Temple's inequality for the spin-1 XXZ model on two triangles that share a side

The bonds ⟨ij⟩ are 1–2, 1–3, 2–3, 2–4, 3–4. H = Σ J [Δ SᵢᶻSⱼᶻ − SᵢˣSⱼˣ − SᵢʸSⱼʸ], in the sector whose total Sᶻ is N below its maximum. Enclose the lowest eigenvalue E₀ for
  (a) N = 2; J = 2; Δ = 3
  (b) N = 2; J = 2; Δ = −1/2
  (c) N = 2; J = 2 on 2–3 and 4 elsewhere; Δ = 1/2

Bounds on energies and overlaps are rounded outwards (lower ones down, upper ones up). Percentages come from the rounded numbers as printed.

(a) Label each site by its number m of steps down from Sᶻ = 1, and write each coefficient as ψ times the root of the product of the binomial coefficients C(2, m). No off-diagonal element is positive, so by Perron–Frobenius some ground state is nonnegative and has every symmetry. Up to the site permutations (1 4) and (2 3), the amplitudes (with their weights) are ψ₁ on 2000 (2), ψ₂ on 1100 (16), ψ₃ on 1001 (4), ψ₄ on 0200 (2), ψ₅ on 0110 (4). The weight w counts the configurations that share an amplitude, times that product. H is symmetric for the squared norm Σ wψ², and ⟨H⟩ = Σ wψ(Hψ)/Σ wψ². On the amplitudes, H acts as
  (Hψ)₁ = 6ψ₁ − 8ψ₂
  (Hψ)₂ = −ψ₁ + 4ψ₂ − 2ψ₃ − ψ₄ − 2ψ₅
  (Hψ)₃ = −8ψ₂ + 6ψ₃
  (Hψ)₄ = −8ψ₂ − 6ψ₄ − 4ψ₅
  (Hψ)₅ = −8ψ₂ − 2ψ₄

Delete row and column 4. What is left maps (1, 1, 1, 2) to (−2, −3, −2, −8), so none of its levels is below the smallest entry-by-entry ratio of the second vector to the first (Barta). By interlacing, the second level of these equations is at least β = −4. Then ⟨(H − E₀)(H − β)⟩ ≥ 0 gives E₀ ≥ ⟨H⟩ − σ²/(β − ⟨H⟩), for a state of variance σ² with ⟨H⟩ < β (Temple), while E₀ ≤ ⟨H⟩.

ψ = (0, 1, 0, 4, 1) has Hψ = (−8, −2, −8, −36, −16), and
  ⟨ψ|ψ⟩ = 16 + 32 + 4 = 52
  ⟨ψ|Hψ⟩ = −32 − 288 − 64 = −384
  ⟨Hψ|Hψ⟩ = 128 + 64 + 256 + 2592 + 1024 = 4064
So ⟨H⟩ = −384/52 = −96/13 ≤ −7.3846 and σ² = 4064/52 − (384/52)² ≈ 23.6213. In terms of the three sums, Temple's bound is (β⟨ψ|Hψ⟩ − ⟨Hψ|Hψ⟩)/(β⟨ψ|ψ⟩ − ⟨ψ|Hψ⟩), so E₀ ≥ [−4·(−384) − 4064]/[−4·52 + 384] = −158/11 ≥ −14.3637.

ψ = (1, 2, 1, 13, 5) has Hψ = (−10, −18, −10, −114, −42), and
  ⟨ψ|ψ⟩ = 2 + 64 + 4 + 338 + 100 = 508
  ⟨ψ|Hψ⟩ = −20 − 576 − 40 − 2964 − 840 = −4440
  ⟨Hψ|Hψ⟩ = 200 + 5184 + 400 + 25992 + 7056 = 38832
So ⟨H⟩ = −4440/508 = −1110/127 ≤ −8.7401 and σ² = 38832/508 − (4440/508)² ≈ 0.0506. Then E₀ ≥ [−4·(−4440) − 38832]/[−4·508 + 4440] = −2634/301 ≥ −8.7509. This state's squared overlap with the ground state is at least (β − ⟨H⟩)/(β − E₀) (Eckart), and so by the lower bound at least 0.997.

Hence −8.7509 ≤ E₀ ≤ −8.7401, a gap of 0.39% of the trial energy's depth below the best unsymmetrized configuration (at −6). Numerically (uncertified) E₀ ≈ −8.7446, so the lower bound has 58% of the slack.

(b) Now
  (Hψ)₁ = −ψ₁ − 8ψ₂
  (Hψ)₂ = −ψ₁ − 3ψ₂ − 2ψ₃ − ψ₄ − 2ψ₅
  (Hψ)₃ = −8ψ₂ − ψ₃
  (Hψ)₄ = −8ψ₂ + ψ₄ − 4ψ₅
  (Hψ)₅ = −8ψ₂ − 2ψ₄

Delete row and column 2. What is left maps (1, 1, 5, 4) to (−1, −1, −11, −10), so β = −5/2.

ψ = (1, 1, 1, 1, 1) has Hψ = (−9, −9, −9, −11, −10), and
  ⟨ψ|ψ⟩ = 2 + 16 + 4 + 2 + 4 = 28
  ⟨ψ|Hψ⟩ = −18 − 144 − 36 − 22 − 40 = −260
  ⟨Hψ|Hψ⟩ = 162 + 1296 + 324 + 242 + 400 = 2424
So ⟨H⟩ = −260/28 = −65/7 ≤ −9.2857 and σ² = 2424/28 − (260/28)² ≈ 0.3469. Then E₀ ≥ [−(5/2)·(−260) − 2424]/[−(5/2)·28 + 260] = −887/95 ≥ −9.3369.

ψ = (9, 9, 9, 11, 10) has Hψ = (−81, −85, −81, −101, −94), and
  ⟨ψ|ψ⟩ = 162 + 1296 + 324 + 242 + 400 = 2424
  ⟨ψ|Hψ⟩ = −1458 − 12240 − 2916 − 2222 − 3760 = −22596
  ⟨Hψ|Hψ⟩ = 13122 + 115600 + 26244 + 20402 + 35344 = 210712
So ⟨H⟩ = −22596/2424 = −1883/202 ≤ −9.3217 and σ² = 210712/2424 − (22596/2424)² ≈ 0.0318. Then E₀ ≥ [−(5/2)·(−22596) − 210712]/[−(5/2)·2424 + 22596] ≥ −9.3265. This state's squared overlap with the ground state is at least 0.999.

Hence −9.3265 ≤ E₀ ≤ −9.3217, a gap of 0.058% of the trial energy's depth below the best unsymmetrized configuration (at −1). Numerically E₀ ≈ −9.32456, so the upper bound has 60% of the slack.

(c) Now
  (Hψ)₁ = ψ₁ − 16ψ₂
  (Hψ)₂ = −2ψ₁ − 4ψ₃ − 2ψ₄ − 4ψ₅
  (Hψ)₃ = −16ψ₂ + ψ₃
  (Hψ)₄ = −16ψ₂ − ψ₄ − 4ψ₅
  (Hψ)₅ = −16ψ₂ − 2ψ₄

Delete row and column 2. What is left maps (1, 1, 5, 3) to (1, 1, −17, −10), so β = −17/5.

ψ = (2, 2, 2, 3, 3) has Hψ = (−30, −30, −30, −47, −38), and
  ⟨ψ|ψ⟩ = 8 + 64 + 16 + 18 + 36 = 142
  ⟨ψ|Hψ⟩ = −120 − 960 − 240 − 282 − 456 = −2058
  ⟨Hψ|Hψ⟩ = 1800 + 14400 + 3600 + 4418 + 5776 = 29994
So ⟨H⟩ = −2058/142 = −1029/71 ≤ −14.4929 and σ² = 29994/142 − (2058/142)² ≈ 1.1795. Then E₀ ≥ [−(17/5)·(−2058) − 29994]/[−(17/5)·142 + 2058] ≥ −14.5993.

ψ = (9, 9, 9, 14, 12) has Hψ = (−135, −130, −135, −206, −172), and
  ⟨ψ|ψ⟩ = 162 + 1296 + 324 + 392 + 576 = 2750
  ⟨ψ|Hψ⟩ = −2430 − 18720 − 4860 − 5768 − 8256 = −40034
  ⟨Hψ|Hψ⟩ = 36450 + 270400 + 72900 + 84872 + 118336 = 582958
So ⟨H⟩ = −40034/2750 ≤ −14.5578 and σ² = 582958/2750 − (40034/2750)² ≈ 0.0547. Then E₀ ≥ [−(17/5)·(−40034) − 582958]/[−(17/5)·2750 + 40034] ≥ −14.5628. This state's squared overlap with the ground state is at least 0.999.

Hence −14.5628 ≤ E₀ ≤ −14.5578, a gap of 0.037% of the trial energy's depth below the best unsymmetrized configuration (at −1). Numerically E₀ ≈ −14.56086, so the upper bound has 61% of the slack.